How low can the energy of GaN go?

38 nonrelativistic electrons move in the continuum among 2 fixed point nuclei: one of charge 31 and one of charge 7. All Coulomb terms are included. E is the infimum of the ground-state energy, in hartrees, over all positions of the nuclei. Bound it by hand.

Final and intermediate bounds are rounded outwards (lower ones down, upper ones up) unless marked ≈, with the constant K rounded down. Gaps come from the printed bounds.

1. The united atom. Drop every repulsion, and give a nucleus of charge Z the share Z/38 of the kinetic energy. The Hamiltonian becomes an average of bare atoms of charge 38, whose shells fill as 2, 8, 18, 10:
E ≥ −722·(2 + 8/4 + 18/9 + 10/16) = −19133/4 ≥ −4784.

2. The nearest nucleus. The potential is linear in each nuclear charge, so at worst each is 0 or 31. By Baxter's inequality the whole potential energy is at least −Σ 63/dᵢ, where dᵢ is electron i's distance from the nearest nucleus. The kinetic energy at density ρ is at least K∫ρ^(5/3) (Lieb–Thirring), with K = 2.23 (Frank, Hundertmark, Jex and Nam), and Kρ^(5/3) − Wρ ≥ −cW₊^(5/2) with c = 0.4(0.6/K)^(3/2). Here c ≤ 0.0559. For W = 63/d − 63/0.23, ∫W₊^(5/2) ≤ 2·(5π²/4)·63^(5/2)·√0.23 ≤ 372800, so
E ≥ −0.0559·372800 − 38·63/0.23 ≥ −31249.

3. Teller's theorem. By Lieb and Oxford, Σ 1/rᵢⱼ averages at least the Hartree energy D less 1.68∫ρ^(4/3). Since 1.68ρ^(4/3) ≤ 0.13ρ^(5/3) + 0.84²ρ/0.13, that costs 0.84²·38/0.13 ≤ 206.3 and leaves K = 2.1, with c ≤ 0.0611. What remains is a Thomas–Fermi functional, in which atoms never bind, so each nucleus can be treated alone. The tangent to D at a cloud that screens Z/r to W = Z/(r(1 + ar)²) costs 0.4Z²a, and ∫W^(5/2) = (35π²/32)Z^(5/2)/√a.
Ga, with a = 2.8: 0.4·31²·2.8 + 0.0611·(35π²/32)·31^(5/2)/√2.8 ≤ 3186
N, with a = 1.7: 0.4·7²·1.7 + 0.0611·(35π²/32)·7^(5/2)/√1.7 ≤ 98.91
So E ≥ −3186 − 98.91 − 206.3 ≥ −3492.

4. Separate atoms as the trial state. For this bound, take the fillings 1s² 2p⁶ 2s² 3d¹⁰ 3s² 3p⁶ 4f³ and 1s² 2p⁵, which needn't be the atom's own. Average over determinants and drop exchange. By Newton's theorem each pair repels by at most ⟨1/r⟩ of its later member, so each subshell sees a point charge Z* and can be hydrogenic. Within a nodeless one there is a further factor 1 − C(4n, 2n)/16ⁿ, at most 5/8 for 1s, 0.73 for 2p, 0.78 for 3d and 0.81 for 4f. Some combination of hydrogenic 2p and 3p is orthogonal to the 2p already chosen, and serves as 3p with energy at most −Z*²/18; likewise for 2s and 3s.
Ga 1s²: Z* = 31 − 5/16 = 30.6875, energy −2·30.6875²/2 ≤ −941
Ga 2p⁶: Z* = 31 − 2 − 2.5·0.73 = 27.175, energy −6·27.175²/8 ≤ −553
Ga 2s²: Z* = 31 − 8 − 0.5 = 22.5, energy −2·22.5²/8 ≤ −126
Ga 3d¹⁰: Z* = 31 − 10 − 4.5·0.78 = 17.49, energy −10·17.49²/18 ≤ −169
Ga 3s²: Z* = 31 − 20 − 0.5 = 10.5, energy −2·10.5²/18 ≤ −12
Ga 3p⁶: Z* = 31 − 22 − 2.5 = 6.5, energy −6·6.5²/18 ≤ −14
Ga 4f³: Z* = 31 − 28 − 0.81 = 2.19, energy −3·2.19²/32 ≤ −0.44
N 1s²: Z* = 7 − 5/16 = 6.6875, energy −2·6.6875²/2 ≤ −44.72
N 2p⁵: Z* = 7 − 2 − 2·0.73 = 3.54, energy −5·3.54²/8 ≤ −7.83
Adding the atoms, E ≤ −1815.44 − 52.55 ≤ −1867.

Result: −3492 ≤ E ≤ −1867. Relative to the trial state's total binding, 1867, the gaps are 156% (united atom), 1574% (Baxter and Lieb–Thirring) and 87.0% (Teller). Step 1 isn't extensive: for 4 copies of GaN the united atom gives −11552·(2 + 8/4 + 18/9 + 32/16 + 50/25 + 42/36) ≈ −129000, below step 2's −124996.